Relaxation rate of a birth–death process with saturable gain

A count n = 0, 1, 2, … rises by one at rate b(n) = 8(n + 1)/(n + 2) (saturable gain) and falls by one at rate d(n) = 2n + 10n/(n² + 9) (decay + substrate-inhibited removal). Bound the generator's gap Δ, with no cut-off on n.

Bounds are rounded outwards (lower ones down, upper ones up), and the constant B in Hardy's inequality is rounded up. Percentages come from the printed bounds.

For any observable f, the differences f(n+1) − f(n) decay under a tridiagonal matrix whose row n is −d(n), a(n) = b(n) + d(n+1), −b(n+1). Constants drop out, so its lowest level is Δ. A positive trial vector with successive ratios v(n) gives Chen's Barta-type bound Δ ≥ inf κ(n), κ = a(n) − d(n)/v(n−1) − b(n+1)v(n).
With v = 1, κ = (2n⁶ + 14n⁵ + 52n⁴ + 174n³ + 416n² + 1362n + 900)/[(n + 2)(n + 3)(n² + 9)(n² + 2n + 10)], and runs 5/3, 73/39, 1.73, 5/3, 1.68, 1.72, …. Its least value is at n = 0, so Δ ≥ 5/3.

From π(n+1)/π(n) = b(n)/d(n+1), the equilibrium π runs 0.1657, 0.2210, 0.2128, 0.1665, 0.1110, 0.0645, 0.0332, 0.0153, 0.0064, 0.0024, …, with median 2. Hardy's inequality gives Δ ≥ 1/(4B), where B is the largest product of a tail's probability and the resistance Σ1/(πb) between it and the median. From the unrounded π, the largest on each side are 0.166 × 2.36 for n ≤ 0 and 0.234 × 1.72 for n ≥ 4. So Δ ≥ 1/(4 × 0.403) ≥ 0.620.

To force κ ≥ x, take p(n) = b(n+1)v(n) from the pivots p(n) = a(n) − x − b(n)d(n)/p(n−1). Long values of b, d and a are shown to five digits, but used unrounded:
n | b | d | a | p at x = 1.73, rounded down | at 1.74, up
0 | 4 | 0 | 7 | 5.27 | 5.26
1 | 16/3 | 3 | 424/39 | 6.105 | 6.09
2 | 6 | 72/13 | 41/3 | 6.493 | 6.471
3 | 6.4 | 23/3 | 16 | 6.713 | 6.678
4 | 20/3 | 9.6 | 925/51 | 6.873 | 6.814
5 | 48/7 | 195/17 | 424/21 | 7.016 | 6.908
6 | 7 | 40/3 | 644/29 | – | 6.956
7 | 64/9 | 441/29 | 24.207 | – | 6.922
8 | 7.2 | 1248/73 | 26.2 | – | 6.678
9 | 80/11 | 19 | 28.190 | – | 5.759
10 | 22/3 | 2280/109 | 1177/39 | – | 1.804
11 | 96/13 | 297/13 | 32.169 | – | −63.09
As p(5) ≥ b(6), continue with v = 1. Then κ(6 + j) − 1.73 ≥ (27j⁶ + 1161j⁵ + 19395j⁴ + 159935j³ + 663128j² + 1217934j + 609840)/[100(j + 8)(j + 9)(j² + 12j + 45)(j² + 14j + 58)] ≥ 0, so Δ ≥ 1.73. The pivot −63.09 shows that a finite block has a level at or below 1.74, so Δ ≤ 1.74.

The same two tests, with x optimized:
pivots kept | tail v | Δ ≥ | Δ ≤ | width over the best upper bound | seconds
2 | 51/50 | 1.683 | 4.50 | 162% | 0.3
5 | 1 | 1.719 | 2.27 | 32% | 0.3
7 | 1 | 1.7330 | 1.89 | 9.0% | 0.4
9 | 1 | 1.73514 | 1.768 | 1.9% | 0.3
11 | 1 | 1.73565 | 1.7404 | 0.27% | 0.3
14 | 1 | 1.73572 | 1.73587 | 0.0086% | 0.4
16 | 1 | 1.73572 | 1.73574 | 0.0012% | 0.4

So 1.73572 ≤ Δ ≤ 1.73574, a width of 0.0012% of the upper bound. Hardy reaches 36% of that bound, and v = 1 reaches 96%. The test function n has ⟨b⟩/Var n ≈ 5.78/3.33, about 1.00 times that bound (uncertified).